Two unequal rooms joined by two doors

The hard box 0 < x < 21, 0 < y < 11 has a thin hard wall at x = 14, open for 1 < y < 2 and 5 < y < 8. Bound the lowest levels of the continuum −∇².

Bounds, including those on the lowest level's shift, are rounded outwards (lower ones down, upper ones up). Gaps, percentages and the shift come from the printed numbers.

Without the wall, the first levels are 562π²/53361 = 0.1039 and 925π²/53361 = 0.1711. With the doors shut, the first is 317π²/23716 = 0.131922. At energy E, the mode sin qy with q = mπ/11 has κ = √(q² − E), and with unit value at the wall and zero at both ends, its slope drops there by D = κ(coth 14κ + coth 7κ).

Weinstein's method lowers the levels by relaxing ψ = 0 on the wall to the single condition ∫gψ dy = 0. Take g = 2 on (0.75, 1), 2 on (2, 2.25), 3 on (2.25, 4.75), 12 on (4.75, 5), 11 on (8, 8.25) and 2 on (8.25, 11), so that G = ∫g sin qy dy = [2 cos(3q/4) − 2 cos(q) + 2 cos(2q) + cos(9q/4) + 9 cos(19q/4) − 12 cos(5q) + 11 cos(8q) − 9 cos(33q/4) − 2 cos(11q)]/q. At E = 0.129:

m | κ | D | G | G²/D ≤
1 | 0.2177912i | −2.3373 | 13.6000 | −79.13
2 | 0.44415 | 0.8901 | 1.7701 | 3.53
3 | 0.7779 | 1.556 | 4.830 | 15.00
4 | 1.0845 | 2.169 | −8.253 | 31.41
5 | 1.382 | 2.764 | −1.398 | 0.71
6 | 1.6755 | 3.351 | 3.540 | 3.74
7 | 1.9667 | 3.933 | −0.811 | 0.17
8 | 2.2564 | 4.513 | −3.001 | 2.00
9 | 2.545 | 5.090 | 2.493 | 1.23
10 | 2.8333 | 5.667 | 0.308 | 0.02

The later terms add at most 17.68, for a total of at most −3.64. A negative total means that the constraint removes the one level below E, so λ₁ ≥ 0.129. From above, let ψ solve −∇²ψ = Eψ in each room. Across the doors it is piecewise linear, with 0 at the ends and 1 at 1.5, 5 at 5.5, 6 at 6.5 and 4 at 7.5. Its transform is F = [−2 sin(q) + 4 sin(3q/2) − 2 sin(2q) − 10 sin(5q) + 9 sin(11q/2) + 3 sin(13q/2) + 6 sin(15q/2) − 8 sin(8q)]/q². At E = 0.13:

m | κ | D | F | F²D ≤
1 | 0.220075i | −3.624 | 12.244 | −543.2
2 | 0.4430 | 0.8878 | −5.689 | 28.8
3 | 0.77724 | 1.555 | −6.801 | 72.0
4 | 1.084 | 2.168 | 8.463 | 155.3
5 | 1.3817 | 2.763 | 2.065 | 11.8
6 | 1.675 | 3.350 | −5.233 | 91.8
7 | 1.9664 | 3.933 | 1.025 | 4.2
8 | 2.256 | 4.512 | 1.741 | 13.7
9 | 2.545 | 5.090 | −0.552 | 1.6
10 | 2.833 | 5.666 | −0.561 | 1.8

The later terms add at most 82.6, for a total of at most −79.6. This has the sign of ∫|∇ψ|² − Eψ², so λ₁ ≤ 0.13. With several functions of each kind the sums become matrices, whose negative eigenvalues count the levels. The first row below starts afresh, with a constant g on each piece of wall and a single hat function in each door, and later rows subdivide these, most finely near the wall's tips. Levels that the first row already fixes to within 0.05% are left out.

functions g, ψ | λ₁ | λ₂ | λ₄ | λ₅ | λ₁'s gap/shift | time
3, 2 | 0.1278 to 0.1302 | 0.238 to 0.263 | 0.3745 to 0.3761 | 0.471 to 0.508 | 97% | 0.1 s
13, 8 | 0.12931 to 0.12957 | 0.2530 to 0.2556 | 0.3755 to 0.3758 | 0.4967 to 0.4999 | 10% | 0.3 s
26, 18 | 0.129405 to 0.129468 | 0.2539 to 0.2546 | 0.3756 to 0.3757 | 0.4979 to 0.4987 | 2.5% | 0.3 s
53, 40 | 0.1294327 to 0.1294383 | 0.2542 to 0.2543 | 0.3756 to 0.3757 | 0.4982 to 0.4984 | 0.23% | 0.8 s

The shift of λ₁ from the shut room is 0.002483 to 0.002490, and the table divides by the first. That is 8.9% of what removing the wall would give, with 36% of it open.